Casimir bounds for Mn₅ as a strip of 3 edge-sharing triangles

All 5 sites are Mn³⁺ (s = 2). H = Σ J Sᵢ·Sⱼ over 7 bonds (model values, cm⁻¹):
J = 12 on 1–2, 2–3, 3–4, 4–5
J = 6 on 1–3, 3–5
J = 4 on 2–4
Bound E₀, the lowest of its 3125 energies, by splitting H into solvable pieces.

Bounds are rounded outwards (lower ones down, upper ones up). Gaps, the slack and its shares come from the printed numbers.

If H is a sum of pieces, E₀ is at least the sum of their lowest eigenvalues. S(A) sums the spins on the sites A, so S(A)² = Σ s(s+1) + 2Σ Sᵢ·Sⱼ. Two such spins of sizes a and b, coupled to c (written a ⊗ b → c), have S(A)·S(B) = [c(c+1) − a(a+1) − b(b+1)]/2. Images are under (1 5)(2 4).

Minimizing each bond, E₀ ≥ −4×12×2×(2 + 1) − 2×6×2×(2 + 1) − 4×2×(2 + 1) = −384. That would need S₃·S(1,2,4,5) = −4×6 = −24, below its minimum −18.

A star is a site with some of its neighbours. A linear program shares the couplings among stars:
  3 S₃·S(1,2,4,5) ≥ −3×2×(8 + 1) = −54
  2 S₂·S(1,3,4) ≥ −2×2×(6 + 1) = −28; likewise S₄·S(2,3,5)
  3 S₁·S(2,3) ≥ −3×2×(4 + 1) = −30; likewise S₅·S(3,4)
  7 S₂·S(1,3) ≥ −7×2×(4 + 1) = −70; likewise S₄·S(3,5)
Pairs in several pieces get their full J: 7 + 3 + 2 = 12 on 1–2, 2–3; 2×3 = 6 on 1–3; 2×2 = 4 on 2–4 (and pairs equivalent by symmetry). So E₀ ≥ −54 − 2×28 − 2×30 − 2×70 = −310. No weights do better: ⟨Sᵢ·Sⱼ⟩ = −5.5 on 1–2, 4–5; −4.5 on 1–3, 2–3, 3–4, 3–5; −4 on 2–4 obeys all such inequalities at this energy. But it makes S(1,2,3)² = 18 + 2×(−5.5 − 2×4.5) = −11, below its minimum 0.

Adding triangles:
  3 S(1,2,3)² ≥ 0; likewise S(3,4,5)²
  2 S₂·S(1,3) ≥ −2×2×(4 + 1) = −20; likewise S₄·S(3,5)
  2 S(2,3,4)² ≥ 0
  4 S₁·S₂ ≥ −4×2×(2 + 1) = −24; likewise S₄·S₅
Pairs in several pieces get their full J: 6 + 4 + 2 = 12 on 1–2, 2–3 (and pairs equivalent by symmetry). Subtract the squares' s(s+1) terms, 24×6 = 144. So E₀ ≥ −2×20 − 2×24 − 144 = −232. Bicliques such as S(1,4)·S(2,3) gain nothing.

S(A)², S(B)² and S(A)·S(B) commute, so mixed pieces are solvable too, bonded or not:
  2 S(1,4)·S(2,3) + 2 S(2,3)² is least at 4 ⊗ 2 → 2: 2×(−10) + 2×6 = −8 [2 images]
  4 S₂·S(1,3) + S(1,3)² is least at 2 ⊗ 4 → 2: 4×(−10) + 20 = −20 [2 images]
  2 S₃·S(1,2) + 3 S(1,2)² is least at 2 ⊗ 1 → 1: 2×(−3) + 3×2 = 0 [2 images]
Pairs in several pieces get their full J: 6 + 4 + 2 = 12 on 1–2; 3×2 = 6 on 1–3; 2×4 + 2×2 = 12 on 2–3; 2×2 = 4 on 2–4 (and pairs equivalent by symmetry). Subtract the squares' s(s+1) terms, 24×6 = 144. So E₀ ≥ −2×8 − 2×20 − 144 = −200.

Any state's mean energy bounds E₀ from above. A collinear state with 2, 4 down frustrates 1–3, 2–4, 3–5 and gives −4×48 + 16 + 2×24 = −128. In a coupled state Sᵢ acts as gᵢS(A) (projection theorem), with g = 1 at first. Joining A to B adds the energy K times the product S(A)·S(B), where K = Σ J gᵢgⱼ over the bonds between them:
  S₄ with S₅, 2 ⊗ 2 → 1: product (2 − 6 − 6)/2 = −5, K = 12, energy −60; g scales by 1/2 and 1/2.
  S₃ with S(4,5), 2 ⊗ 1 → 1: product (2 − 6 − 2)/2 = −3, K = 12×(1/2) + 6×(1/2) = 9, energy −27; g scales by (6 − 3)/2 = 3/2 and −1/2.
  S₂ with S(3,4,5), 2 ⊗ 1 → 1: product (2 − 6 − 2)/2 = −3, K = 12×(3/2) + 4×(−1/4) = 17, energy −51; g scales by (6 − 3)/2 = 3/2 and −1/2.
  S₁ with S(2,3,4,5), 2 ⊗ 1 → 1: product (2 − 6 − 2)/2 = −3, K = 12×(3/2) + 6×(−3/4) = 13.5, energy −40.5.
So E₀ ≤ −60 − 27 − 51 − 40.5 = −178.5, with S = 1.

method | certified E₀ | relative gap to −188.56
7 bonds | ≥ −384.00 | 104%
+ 21 stars | ≥ −310.00 | 64%
+ 3 triangles | ≥ −232.00 | 23%
+ 2 bicliques | ≥ −232.00 | 23%
6 pieces as above | ≥ −200.00 | 6.1%
SDP, ⟨O†O⟩ ≥ 0 for O linear in the spins (6 moments, <0.1 s) | ≥ −209.25 | 11%
SDP, O quadratic (37 moments, <0.1 s) | ≥ −189.98 | 0.75%
collinear | ≤ −128.00 | 32%
coupled | ≤ −178.50 | 5.3%
diagonalization (blocks ≤ 70, <0.1 s) | −188.57 to −188.56 | 0

Uncertified ⟨Sᵢ·Sⱼ⟩, averaged over images, in the ground state (coupled state in brackets): −4.63 (−4.75) on 1–2, 0.21 (0.38) on 1–3, −3.21 (−3.00) on 2–3, −0.76 (0.75) on 2–4. The last split's slack, −188.56 + 200 = 11.44, divides among its pieces by how far their means in that state (from unrounded correlations) exceed their minima:
piece | mean | minimum | share with images
2 S(1,4)·S(2,3) + 2 S(2,3)² | −5.6 | −8 | 42%
2 S₃·S(1,2) + 3 S(1,2)² | 2.24 | 0 | 39%
4 S₂·S(1,3) + S(1,3)² | −18.92 | −20 | 19%

Diagonalization finds S = 0 for the ground state, not the coupled state's 1. It puts other total spins, led by 1, above −185.99, so at least 2.57 cm⁻¹ higher.